Temple's inequality by Wick ordering in two dimensions

(a) A particle in two dimensions has H = −∇² + V with V = x⁴/10 + 2y⁴ + 4x² − xy/2 + y² (ħ²/2m = 1). E₀ is its lowest energy. Enclose E₀ from the mean and variance of H in a Gaussian.
(b) As in (a), with V = x⁴/5 + 2y⁴ + 4x² − xy/2 + y².
(c) As in (a), with V = 2x⁴ + 2y⁴ + 4x² − xy/2 + y².

Bounds are rounded outwards (lower ones down, upper ones up), and energy variances are rounded up. Gaps and percentages come from the rounded numbers as printed.

(a) The ground state is unchanged by every reversal of coordinates that keeps V; let E₁ be the next such level. With V₀ = 4x² + 4y²,
  V − V₀ = (1/10)(x² − 5y²/2)² + (11/8)(y² − 12/11)² + (1/2)(xy − 1/2)² − 155/88
V₀'s first such excited state is the one that grows as x² times its Gaussian, at 2 + 2 + 4 + 4 = 12, so E₁ ≥ 12 − 155/88 > 51/5 = ρ. If E₁ ≥ ρ, then (H − E₀)(H − ρ) ≥ 0, so a state of mean energy η < ρ and variance σ² gives Temple's bounds η − σ²/(ρ − η) ≤ E₀ ≤ η.

If a Gaussian φ² gives x the variance α, the Wick powers :x²: = x² − α, :x³: = x³ − 3αx and :x⁴: = x⁴ − 6αx² + 3α² are orthogonal, with ⟨(:xⁿ:)²⟩ = n!αⁿ. Mixed powers are their products. In them, the constant term of Hφ/φ is η and the rest gives σ².

Take φ = e^(−x² − y²), with variances (1/4, 1/4). Then
  Hφ/φ = x⁴/10 + 2y⁴ − xy/2 − 3y² + 4
    = (1/10):x⁴: + 2:y⁴: + (3/20):x²: − (1/2):xy: + 583/160
  σ² = (1/10)²(3/32) + 2²(3/32) + (3/20)²(1/8) + (1/2)²(1/16) ≤ 0.395
with 95% of that from :y⁴:. So η = 583/160 and E₀ ≥ 583/160 − 0.395/(51/5 − 583/160) > 3.583.

So 3.583 ≤ E₀ ≤ 3.644, a gap of 1.7% of the zero-point energy. Numerically (uncertified) E₀ ≈ 3.6239. On the same scale the lower bound misses it by 1.1%, and the upper by 0.55%.

(b) With V₀ = 4x² + 4y²,
  V − V₀ = (1/5)(x² − 5y²/4)² + (27/16)(y² − 8/9)² + (1/2)(xy − 1/2)² − 35/24
V₀'s first such excited state is the one that grows as x² times its Gaussian, at 2 + 2 + 4 + 4 = 12, so E₁ ≥ 12 − 35/24 > 21/2 = ρ.

Take φ = e^(−x² − y²), with variances (1/4, 1/4). Then
  Hφ/φ = x⁴/5 + 2y⁴ − xy/2 − 3y² + 4
    = (1/5):x⁴: + 2:y⁴: + (3/10):x²: − (1/2):xy: + 293/80
  σ² = (1/5)²(3/32) + 2²(3/32) + (3/10)²(1/8) + (1/2)²(1/16) ≤ 0.406
with 92% of that from :y⁴:. So η = 293/80 and E₀ ≥ 293/80 − 0.406/(21/2 − 293/80) > 3.603.

So 3.603 ≤ E₀ ≤ 3.663, a gap of 1.6% of the zero-point energy. Numerically (uncertified) E₀ ≈ 3.6416. On the same scale the lower bound misses it by 1.1%, and the upper by 0.59%.

(c) With V₀ = 4x² + 4y²,
  V − V₀ = 2(x² − y²/4)² + (15/8)(y² − 4/5)² + (xy − 1/4)² − 101/80
V₀'s first such excited state is the one that grows as x² times its Gaussian, at 2 + 2 + 4 + 4 = 12, so E₁ ≥ 12 − 101/80 > 107/10 = ρ.

Take φ = e^(−3x²/2 − y²), with variances (1/6, 1/4). Then
  Hφ/φ = 2x⁴ + 2y⁴ − 5x² − xy/2 − 3y² + 5
    = 2:x⁴: + 2:y⁴: − 3:x²: − (1/2):xy: + 95/24
  σ² = 2²(1/54) + 2²(3/32) + 3²(1/18) + (1/2)²(1/24) ≤ 0.96
with 52% of that from :x²:. So η = 95/24 and E₀ ≥ 95/24 − 0.96/(107/10 − 95/24) > 3.815.

Take φ = e^(−5x²/4 − y²), with variances (1/5, 1/4). Then
  Hφ/φ = 2x⁴ + 2y⁴ − 9x²/4 − xy/2 − 3y² + 9/2
    = 2:x⁴: + 2:y⁴: + (3/20):x²: − (1/2):xy: + 783/200
  σ² = 2²(24/625) + 2²(3/32) + (3/20)²(2/25) + (1/2)²(1/20) ≤ 0.543
with 69% of that from :y⁴:. So η = 783/200 and E₀ ≥ 783/200 − 0.543/(107/10 − 783/200) > 3.834.

So 3.834 ≤ E₀ ≤ 3.915, a gap of 2.1% of the zero-point energy. Numerically (uncertified) E₀ ≈ 3.8899. On the same scale the lower bounds 3.815 and 3.834 miss it by 1.9% and 1.4%, and the upper bounds 3.959 and 3.915 by 1.8% and 0.65%.